Lower bounds from spin-reflection positivity for a complete bipartite graph of 3 and 5 sites in the attractive Hubbard model

The eight sites have one orbital each, and the 15 bonds are 3–4, 1–4, 1–5, 1–6, 1–7, 1–8, 2–4, 2–5, 2–6, 2–7, 2–8, 3–5, 3–6, 3–7 and 3–8. The Hamiltonian is H = −Σ tᵢⱼhᵢⱼ + U Σ nᵢ↑nᵢ↓, where hᵢⱼ = Σσ (c†ᵢσ cⱼσ + h.c.) hops along a bond. The hopping tᵢⱼ is 0.3 on 2–4, 2–5, 2–6, 2–7, 2–8, 3–4, 3–5, 3–6, 3–7 and 3–8, and 1 on the other bonds, with U = −3.

E(N) is the lowest energy of this finite lattice model with N electrons. We certify E(4) and its even neighbours.

Bounds are rounded outwards (lower ones down, upper ones up), unless marked ≈. Differences and percentages come from the printed numbers.

Every multiplet of 4 electrons has a state with two of each spin. Its amplitudes form a 28×28 matrix W, indexed by the up and down occupations a and b. H acts as L(W) = TW + WT + D∘W, where T is the one-body operator for two spinless fermions, ∘ multiplies entries and D(a, b) = −3a·b. So D is minus a Gram matrix.

Replacing a Hermitian W by |W| can't raise that term and changes no other, so some lowest state has W₀ ⪰ 0 (Lieb). If W ≻ 0 and L(W) ⪰ eW, then E(4) tr(W₀W) = tr(W₀L(W)) ≥ e tr(W₀W). This matrix form of Barta's bound needs only 28×28 factorizations for 784 amplitudes. The one-electron levels are ±2.429 and 0 (six times). W = 1 has L(W) = 2T − 6, so the lowest two give e ≈ 2×(−2.429) − 6 = −10.858. The best determinant found gives −8.84434 and a converged Lanczos vector −9.00235. Errors below are measured from the latter, as shares of the correlation energy between the two, 0.15801.

The matrix exp(−βT) is a number-projected BCS state, and multiplying its entries by exp(−gD), a Gutzwiller factor, keeps it positive. With tr W² = 1 and δ = 10⁻⁷ added to the diagonal, the largest e and the Rayleigh quotient bracket E(4) (a dash is below −100):

β | g = 0 | g = 0.05 | g = 0.1 | g = 0.2 | g = 0.3
0.3 | [−9.53, −8.18] | [−9.63, −8.00] | [−9.75, −7.8] | [−9.96, −7.4] | [−10.2, −7.1]
0.5 | [−12.7, −8.71] | [−9.44, −8.63] | [−9.40, −8.50] | [−9.64, −8.14] | [−9.88, −7.7]
0.7 | [−30, −8.83] | [−12.2, −8.86] | [−9.32, −8.82] | [−9.45, −8.56] | [−9.73, −8.16]
1.5 | [–, −8.63] | [−21, −8.81] | [−12.6, −8.923] | [−9.40, −8.927] | [−9.58, −8.67]
3 | [–, −8.55] | [−25, −8.75] | [−14.9, −8.88] | [−10.3, −8.937] | [−9.57, −8.72]
10 | [–, −8.55] | [−26, −8.75] | [−15.1, −8.88] | [−10.4, −8.937] | [−9.57, −8.72]

The best lower bound here, at β = 0.7 and g = 0.1, errs by 201%, and the best upper bound, at β = 10 and g = 0.2, by 41%. Lanczos vectors grown from W = 1 needn't be positive, so δ is tuned for their lower bounds.

steps | least eigenvalue of W | δ | E(4) ≥ | error | E(4) ≤ | error
4 | 0.03 | 0.03 | −9.41 | 258% | −8.964 | 24%
8 | 0.01 | 0.003 | −9.042 | 25% | −8.9958 | 4.1%
12 | 0.02 | 0.01 | −9.076 | 47% | −9.00191 | 0.28%

After 19 Lanczos steps, W's eigenvalues begin 0.582, 0.552, 0.278, 0.278 and 0.278. With δ = 10⁻⁷ it proves −9.00237 ≤ E(4) ≤ −9.00235, in <0.01 s. Other sectors go the same way.

N | size of W | free electrons | E(N) ≥ | E(N) ≤ | E(N) − E(N − 2)
2 | 8 | −4.858 | −5.9354 | −5.9353 | –
4 | 28 | −4.858 | −9.0024 | −9.0023 | [−3.0671, −3.0669]
6 | 56 | −4.858 | −12.0443 | −12.0442 | [−3.0420, −3.0418]
8 | 70 | −4.858 | −15.0443 | −15.0442 | [−3.0001, −2.9999]

So at N = 4 the next pair costs 0.0249 to 0.0253 more than the last, against 0.000 for free electrons.